Building Bazley's bound for ¹Σ⁺, ³Σ⁺ and ³Π in two electrons on three charges 3/4 (line with spacings R and 5R/4, R = 2 bohr)

Two electrons move in the continuum around fixed point charges: X(1), X(2) and X(3) lie on a line in that order, with spacings R and 5R/4, where R = 2. In atomic units Ĥ = h₁ + h₂ + 1/r₁₂, with h = −∇²/2 − (3/4)/r_X(1) − (3/4)/r_X(2) − (3/4)/r_X(3). Energies omit the Coulomb energy among the centres, (9/16)/2 + (9/16)/2.5 + (9/16)/4.5 ≈ 0.631. The point group is C∞v, of whose rotations about the z axis only multiples of 45° are used to sort the states. In each of the sectors ¹Σ⁺ (totally symmetric), ³Σ⁺ and ³Π (transforming like x), the levels are E₀ ≤ E₁ ≤ …, with each multiplet counted once. Which configurations carry the lower bound on E₀?

Bounds are rounded outwards (lower ones down, upper ones up). Gaps and percentages come from the printed numbers.

The states of h below −0.121 are counted by the eigenvalues above 1 of its Birman–Schwinger kernel. Expanding that in 1518 Sturmians, with a bound on the rest, shows that eigenvalue number 31 is at most 0.959, so there are only 30: 10×σ + 6×π + 3×δ + φ. Gaussian orbitals |i⟩ approximate those, and 5×σ + 3×π + δ more, marked °, allow for correlation. Bounds on their residuals prove h ≥ Σ eᵢ|i⟩⟨i| − 0.121(1 − P), where P projects on all 43. These are the main ones used below, with their radius about the centre of charge, their mean inverse distance from each kind of centre (which shows where they sit) and their e:

orbital | √⟨r²⟩ | ⟨1/r_X(1)⟩ | ⟨1/r_X(2)⟩ | ⟨1/r_X(3)⟩ | e
1σ | 1.93 | 0.59 | 0.82 | 0.41 | −0.9535
2σ | 2.81 | 0.51 | 0.43 | 0.65 | −0.6945
3σ | 3.66 | 0.44 | 0.51 | 0.40 | −0.4456
1π | 3.50 | 0.31 | 0.37 | 0.29 | −0.4436
4σ | 4.8 | 0.29 | 0.26 | 0.27 | −0.3351
2π | 5.1 | 0.24 | 0.24 | 0.25 | −0.2844
5σ | 6.3 | 0.21 | 0.21 | 0.24 | −0.2772
1δ | 5.8 | 0.19 | 0.21 | 0.19 | −0.2454
3π | 7.5 | 0.17 | 0.19 | 0.16 | −0.2233
6σ | 8.0 | 0.18 | 0.21 | 0.17 | −0.2135
12σ° | 4.8 | 0.44 | 0.49 | 0.43 | −0.0451
14σ° | 6.7 | 0.35 | 0.72 | 0.31 | −0.0075

Without repulsion a configuration has its bare energy, the sum of its e. A state with an electron outside P is only known to lie above −0.9535 − 0.121 = −1.0745, a ceiling on every bound from these orbitals. Bazley's projection restores part of the repulsion: by Cauchy–Schwarz, 1/r₁₂ is at least the operator that is (Q r₁₂ Q)⁻¹ on a set Q of configurations and 0 elsewhere, so that replacement lowers every level. A bound is set either by an eigenvalue of the matrix inside Q or by something left outside. Q starts from the lowest configuration. Each later step adds the lowest one outside if that holds the bound down, and otherwise the one that gains most at that step. The first few give a certificate: with their bare energies D on a diagonal and a rounded matrix M ≥ Q r₁₂ Q, completing squares in D + M⁻¹ − x leaves as many negative ones as there are eigenvalues below x. That is done with the exact M⁻¹ and shown rounded, without terms under 0.0005, and rounding M and x can leave it a little below the table's row for the same configurations. The conclusions use each table's last row, and not these short certificates.

¹Σ⁺ has 15·16/2 (σ⊗σ) + 9·10/2 (π⊗π) + 4·5/2 (δ⊗δ) + 1·2/2 (φ⊗φ) = 176 configurations. From above, 256 correlated Gaussians give −1.4612, which leaves 0.4458 to recover from bare (1σ)².

added to Q | its bare energy | bound set by | E₀ ≥ | recovered
(1σ)² | −0.9535 − 0.9535 = −1.9070 | 1σ 2σ | −1.6480 | 58.1%
1σ 2σ | −0.9535 − 0.6945 = −1.6480 | Q's matrix | −1.4972 | 91.9%
1σ 3σ | −0.9535 − 0.4456 = −1.3991 | Q's matrix | −1.4917 | 93.2%
(2σ)² | −0.6945 − 0.6945 = −1.3890 | Q's matrix | −1.4883 | 93.9%
(1π)² | −0.4436 − 0.4436 = −0.8872 | Q's matrix | −1.4858 | 94.5%
1σ 14σ° | −0.9535 − 0.0075 = −0.9610 | Q's matrix | −1.4846 | 94.8%
1σ 4σ | −0.9535 − 0.3351 = −1.2886 | Q's matrix | −1.4835 | 95.0%
all 176 |  | Q's matrix | −1.4700 | 98.0%

For the first three, with x = −1.494:

rows of M | rows of M⁻¹, to four decimals | diagonal of D + M⁻¹ − x
2.44  −0.21  −0.67 | 0.4336  0.0248  0.0786 | 0.0206
−0.21  2.63  0.33 | 0.0248  0.3861  −0.0309 | 0.2321
−0.67  0.33  3.59 | 0.0786  −0.0309  0.2961 | 0.3910

The quadratic form is about 0.391(v₃ + 0.201v₁ − 0.079v₂)² + 0.230(v₂ + 0.135v₁)² + 0.0006v₁². Outside Q nothing is below (2σ)² at −1.3890, so E₀ ≥ −1.494, against the table's −1.4917.

³Σ⁺ has 15·14/2 (σ⊗σ) + 9·8/2 (π⊗π) + 4·3/2 (δ⊗δ) = 147 configurations. From above, 256 correlated Gaussians give −1.3610, which leaves 0.2870 to recover from bare 1σ 2σ.

added to Q | its bare energy | bound set by | E₀ ≥ | recovered
1σ 2σ | −0.9535 − 0.6945 = −1.6480 | 1σ 3σ | −1.3991 | 86.7%
1σ 3σ | −0.9535 − 0.4456 = −1.3991 | Q's matrix | −1.3802 | 93.3%
2σ 3σ | −0.6945 − 0.4456 = −1.1401 | Q's matrix | −1.3723 | 96.1%
1σ 5σ | −0.9535 − 0.2772 = −1.2307 | Q's matrix | −1.3711 | 96.5%
1σ 12σ° | −0.9535 − 0.0451 = −0.9986 | Q's matrix | −1.3702 | 96.8%
2σ 6σ | −0.6945 − 0.2135 = −0.9080 | Q's matrix | −1.3697 | 97.0%
3σ 12σ° | −0.4456 − 0.0451 = −0.4907 | Q's matrix | −1.3691 | 97.2%
all 147 |  | Q's matrix | −1.3638 | 99.0%

For the first three, with x = −1.374:

rows of M | rows of M⁻¹, to four decimals | diagonal of D + M⁻¹ − x
3.74  −0.17  −0.99 | 0.2830  0.0127  0.0569 | 0.0090
−0.17  3.84  −0.01 | 0.0127  0.2610  0.0031 | 0.2359
−0.99  −0.01  4.93 | 0.0569  0.0031  0.2143 | 0.4482

The quadratic form is about 0.448(v₃ + 0.127v₁ + 0.007v₂)² + 0.236(v₂ + 0.052v₁)² + 0.0012v₁². Outside Q nothing is below 1σ 4σ at −1.2886, so E₀ ≥ −1.374, against the table's −1.3723.

³Π has 15·9 (σ⊗π) + 9·4 (π⊗δ) + 4·1 (δ⊗φ) = 175 configurations. From above, 256 correlated Gaussians give −1.1323, which leaves 0.2648 to recover from bare 1σ 1π.

added to Q | its bare energy | bound set by | E₀ ≥ | recovered
1σ 1π | −0.9535 − 0.4436 = −1.3971 | 1σ 2π | −1.2379 | 60.1%
1σ 2π | −0.9535 − 0.2844 = −1.2379 | 1σ 3π | −1.1768 | 83.2%
1σ 3π | −0.9535 − 0.2233 = −1.1768 | Q's matrix | −1.1438 | 95.7%
1π 4σ | −0.4436 − 0.3351 = −0.7787 | Q's matrix | −1.1424 | 96.2%
2σ 2π | −0.6945 − 0.2844 = −0.9789 | Q's matrix | −1.1411 | 96.7%
3σ 1π | −0.4456 − 0.4436 = −0.8892 | Q's matrix | −1.1400 | 97.1%
1π 1δ | −0.4436 − 0.2454 = −0.6890 | Q's matrix | −1.1393 | 97.4%
all 175 |  | Q's matrix | −1.1342 | 99.3%

For the first four, with x = −1.144:

rows of M | rows of M⁻¹, to four decimals | diagonal of D + M⁻¹ − x
3.92  −0.15  −0.89  −0.46 | 0.2648  0.0072  0.0316  0.0189 | 0.0117
−0.15  5.10  0.11  −0.03 | 0.0072  0.1963  −0.0021  0.0016 | 0.1024
−0.89  0.11  7.29  0.22 | 0.0316  −0.0021  0.1412  −0.0027 | 0.1084
−0.46  −0.03  0.22  6.10 | 0.0189  0.0016  −0.0027  0.1655 | 0.5308

The quadratic form is about 0.531(v₄ + 0.036v₁ + 0.003v₂ − 0.005v₃)² + 0.108(v₃ + 0.293v₁ − 0.020v₂)² + 0.102(v₂ + 0.076v₁)² + 0.0011v₁². Outside Q nothing is below 2σ 1π at −1.1381, so E₀ ≥ −1.144, against the table's −1.1424.

Taking out of the full Q every configuration with an orbital of one symmetry lowers the bounds by:

orbitals | ¹Σ⁺ | ³Σ⁺ | ³Π
σ | 0.4370 (to bare (1σ)²) | 0.2842 (to bare 1σ 2σ) | 0.2629 (to bare 1σ 1π)
π | 0.0076 | 0.0018 | 0.2629 (to bare 1σ 1π)
δ | 0.0003 | under 0.0001 | 0.0021
φ | under 0.0001 | unused | under 0.0001

The full bounds took 34 s. In the vector that attains each (uncertified), the slack comes from the projected repulsion and from replacing h by e. Those two parts reach from the unrounded bound up to that vector's own true energy, and so need not add up to the gap to the Gaussians' upper bound. That gap is also given relative to the ionization energy (the ion's ground energy, from a separate trial function, less this level's upper bound: −0.953 + 1.461 = 0.508 for ¹Σ⁺, −0.953 + 1.361 = 0.408 for ³Σ⁺, −0.953 + 1.132 = 0.179 for ³Π).

sector | leading weights | true − projected repulsion | ⟨h₁ + h₂⟩ − bare | gap
¹Σ⁺ | (1σ)² 0.863, 1σ 3σ 0.057, (2σ)² 0.039 | 0.3769 − 0.3673 = 0.0096 | 0.0019 | 0.0088 (1.7%)
³Σ⁺ | 1σ 2σ 0.962, 2σ 3σ 0.021, 1σ 5σ 0.0085 | 0.2667 − 0.2654 = 0.0013 | 0.0018 | 0.0028 (0.69%)
³Π | 1σ 1π 0.863, 1σ 3π 0.113, 1σ 2π 0.0063 | 0.2297 − 0.2285 = 0.0012 | 0.0011 | 0.0019 (1.1%)